A sum of squares for a compass model in a field on a triangle

Each site has a spin ½ with Pauli matrices X, Y, Z, and a string is a product of these. Enclose the lowest eigenvalue E₀ of
  (a) H = −2Z₁Z₂ − 2Y₁Y₃ − 2X₂X₃ − X₁ − X₂ − X₃
  (b) H = −4X₁X₂ − 4Z₁Z₃ − 4Y₂Y₃ − Y₁ − Y₂ − Y₃

Bounds are rounded outwards (lower ones down, upper ones up). Unless stated otherwise, percentages come from the rounded numbers as printed.

(a) Giving each term its own lowest eigenvalue, E₀ ≥ −9. The aim is to write the energy as a constant plus squares A†A, whose means cannot be negative. In A†A, two strings with real coefficients leave a cross term only if they commute, and a relative factor i reverses that. Take
  A₁ = 5 − 12Y₁Y₃ − 3iZ₁Y₃ − 6iY₁X₂Z₃ + 5iX₁Z₂Y₃
    A₁†A₁ = 239 − 120Y₁Y₃ − 72X₁ − 144X₂X₃ − 120Z₁Z₂ + 36X₁X₂X₃
  A₂ = 1 − 3Y₁Y₃ − 3iY₁Z₃
    A₂†A₂ = 19 − 6Y₁Y₃ − 18X₃
  A₃ = 3 − Z₁Z₂ − 3X₂
    A₃² = 19 − 6Z₁Z₂ − 18X₂
Let W = A₁†A₁ + 4A₂†A₂ + 4A₃², and compare it with the energy term by term:
operator | coefficient in W | in 72H
Z₁Z₂ | −120 + 4·(−6) = −144 | −144
Y₁Y₃ | −120 + 4·(−6) = −144 | −144
X₂X₃ | −144 | −144
X₁ | −72 | −72
X₂ | 4·(−18) = −72 | −72
X₃ | 4·(−18) = −72 | −72
X₁X₂X₃ | 36 | 0
1 | 239 + 4·19 + 4·19 = 391 | 0
So 72H = W − 391 − 36X₁X₂X₃. As ⟨W⟩ ≥ 0 and no string's mean exceeds 1 in size, E₀ ≥ (−391 − 36)/72 = −427/72 ≥ −5.9306.

For an upper bound, take the state (unnormalized, with Z = 1 on ↑):
  2|↑↑↑⟩ + 3|↑↑↓⟩ + |↑↓↑⟩ + 2|↑↓↓⟩ + 2|↓↑↑⟩ + |↓↑↓⟩ + 3|↓↓↑⟩ + 2|↓↓↓⟩ on sites 1, 2 and 3, with ⟨X₁⟩ = ⟨X₂X₃⟩ = 7/9, ⟨X₂⟩ = ⟨X₃⟩ = 8/9, ⟨Y₁Y₃⟩ = ⟨Z₁Z₂⟩ = 4/9
This gives ⟨H⟩ = −2·(4/9) − 2·(4/9) − 2·(7/9) − 7/9 − 8/9 − 8/9 = −53/9 ≤ −5.8888.

Hence −5.9306 ≤ E₀ ≤ −5.8888, a gap of 0.71% of the trial energy's depth below the spectrum's mean (at 0). Numerically (uncertified) E₀ ≈ −5.8990, so the lower bound has 76% of the slack. Of the unrounded lower bound's slack in the ground state, in shares rounded to add up, the squares in turn hold 29%, 36%, 35%, and the leftover terms 0%.

(b) Term by term, E₀ ≥ −15. Take
  A₁ = 4 − 8Z₁Z₃ − iX₁Z₃ − 5iZ₁Y₂X₃ + 4iY₁X₂Z₃
    A₁†A₁ = 122 − 64Z₁Z₃ − 16Y₁ − 80Y₂Y₃ − 64X₁X₂ + 10Y₁Y₂Y₃
  A₂ = 1 + Y₂Y₃ − Y₂ − Y₃
    A₂² = 4 + 4Y₂Y₃ − 4Y₂ − 4Y₃
Let W = A₁†A₁ + 4A₂²:
operator | in W | in 16H
X₁X₂ | −64 | −64
Z₁Z₃ | −64 | −64
Y₂Y₃ | −80 + 4·4 = −64 | −64
Y₁ | −16 | −16
Y₂ | 4·(−4) = −16 | −16
Y₃ | 4·(−4) = −16 | −16
Y₁Y₂Y₃ | 10 | 0
1 | 122 + 4·4 = 138 | 0
So 16H = W − 138 − 10Y₁Y₂Y₃. Thus E₀ ≥ (−138 − 10)/16 = −37/4 = −9.25.

For an upper bound, take the state:
  −2i|↑↑↑⟩ + |↑↑↓⟩ + 3|↑↓↑⟩ + 2i|↑↓↓⟩ + 2|↓↑↑⟩ + 3i|↓↑↓⟩ + i|↓↓↑⟩ − 2|↓↓↓⟩ on sites 1, 2 and 3, with ⟨Y₁⟩ = ⟨Y₂Y₃⟩ = 7/9, ⟨Y₂⟩ = ⟨Y₃⟩ = 8/9, ⟨X₁X₂⟩ = ⟨Z₁Z₃⟩ = 4/9
This gives ⟨H⟩ = −4·(4/9) − 4·(4/9) − 4·(7/9) − 7/9 − 8/9 − 8/9 = −83/9 ≤ −9.2222.

Hence −9.25 ≤ E₀ ≤ −9.2222, a gap of 0.30% of the trial energy's depth below the spectrum's mean (at 0). Numerically E₀ ≈ −9.2462, so the upper bound has 86% of the slack. The squares hold 100%, 0%, and the leftover terms 0%.